Random pinning in a harmonic fishbone chain: the zero-point energy

Atoms of mass 1 on the infinite fishbone chain (a backbone of A sites, each with two B sites hanging from it) have one displacement x each. An A site (1/3 of all) has 2 backbone bonds and 2 side bonds, and a B site has 1 side bond. A bond costs ½K(x_i − x_j)², with K = 1 (backbone) and 2 (side), and each B site has a tether x². Independently, with probability 2/3, each tether is removed.
Bound the quantum ground-state energy per atom, e, with ħ = 1.

Bounds and ranges, including those in percent, are rounded outwards (lower ends down, upper ends up). Gaps and other percentages come from the printed bounds.

Let ξ = 1 or 0 be the factor on a tether's stiffness, so that ξ_k = ⟨ξᵏ⟩ = 1/3 for every k ≥ 1. With D the force-constant matrix in mass-weighted coordinates, e = ½ tr √D per atom. This is 1.035508 to 1.035509 if every ξ = 1, and 0.797752 to 0.797786 if every ξ = 0. It is jointly concave in the ξ's and, as a trace norm, jointly convex in their square roots. By Jensen's inequality, the uniform crystal with ξ = 1/3 gives e ≤ 0.8959, and that with ξ = 1/9 = ⟨√ξ⟩² gives e ≥ 0.8357. Raising one ξ lowers D^(−1/2), and with it the slope of e in any other, so e is also concave in the probability. Two pure domains thus give e ≥ 1/3 × 1.035508 + 2/3 × 0.797752 ≥ 0.8770.

At most μ₀ = 1 mode per atom can have ω > 0. The moments μ_k = tr Dᵏ per atom are sums over closed walks on the atoms. Staying has the weight 6/m on A and (2 + 2ξ)/m on B, and stepping along a bond −K/m. Using one tether j times brings a factor ξ_j:
μ₁ = 10/3 + (4/3)ξ₁ = 34/9
μ₂ = 62/3 + (16/3)ξ₁ + (8/3)ξ₂ = 70/3
μ₃ = 460/3 + 32ξ₁ + 16ξ₂ + (16/3)ξ₃ = 1540/9
μ₄ = 3622/3 + 256ξ₁ + (320/3)ξ₂ + (128/3)ξ₃ + (32/3)ξ₄ = 1346

Now 2e sums ω over the modes, and μ_k sums ω²ᵏ. By Hölder's inequality, e ≤ ½√(μ₀μ₁) ≤ 0.9719 and e ≥ ½√(μ₁³/μ₂) ≥ 0.7600. Polynomials that are nonnegative for ω ≥ 0 and have no odd power beyond ω, summed over the modes, do better:
(ω − 1.5)²(ω − 3)²(ω² + 9ω + 24.75) = ω⁶ − 27ω⁴ + 379.6875ω² − 820.125ω + 501.1875 ≥ 0, so 1640.25e ≤ 501.1875μ₀ + 379.6875μ₁ − 27μ₂ + μ₃, or e ≤ 0.9003.
ω(ω − 1.5)²(ω − 3)²(44ω³ + 396ω² + 1251ω + 1458) = 44ω⁸ − 1026ω⁶ + 8322.75ω⁴ − 33716.25ω² + 29524.5ω ≥ 0, so 59049e ≥ 33716.25μ₁ − 8322.75μ₂ + 1026μ₃ − 44μ₄, or e ≥ 0.8384.

Such polynomials with n double roots need the moments up to μ_2n, and the best roots are Gauss nodes. The moments are exact, from an expansion in the fluctuations of ξ with the listed number of terms.
n | μ_2n/μ_(2n−1) | terms | e ≥ | e ≤ | gap/upper bound | seconds from n − 1 to n
2 | 7.87 | 20 | 0.844 | 0.896 | 5.8% | 0.002
3 | 8.32 | 42 | 0.8633 | 0.8859 | 2.6% | 0.003
4 | 8.54 | 80 | 0.8726 | 0.8825 | 1.1% | 0.003
5 | 8.69 | 148 | 0.8755 | 0.8815 | 0.68% | 0.004
6 | 8.79 | 272 | 0.8778 | 0.8810 | 0.36% | 0.005
8 | 8.93 | 870 | 0.87933 | 0.88056 | 0.14% | 0.009
10 | 9.00 | 2558 | 0.87990 | 0.88048 | 0.066% | 0.02
12 | 9.05 | 7256 | 0.880208 | 0.880431 | 0.025% | 0.03
14 | 9.09 | 19930 | 0.880295 | 0.880414 | 0.014% | 0.09
16 | 9.11 | 53577 | 0.880346 | 0.880409 | 0.0072% | 0.4
In all, 0.880346 ≤ e ≤ 0.880409.

The random mixture lies 0.378% to 0.389% above two pure domains. At other probabilities, with n = 15:
probability | μ₁ | μ₂ | e ≥ | e ≤ | excess over domains
0.1 | 68/15 | 418/15 | 1.012696 | 1.012697 | 0.094% to 0.096%
0.25 | 13/3 | 80/3 | 0.978222 | 0.978225 | 0.219% to 0.221%
0.5 | 4 | 74/3 | 0.919943 | 0.919969 | 0.359% to 0.365%
0.75 | 11/3 | 68/3 | 0.860184 | 0.860340 | 0.34% to 0.37%
0.9 | 52/15 | 322/15 | 0.82303 | 0.82351 | 0.17% to 0.25%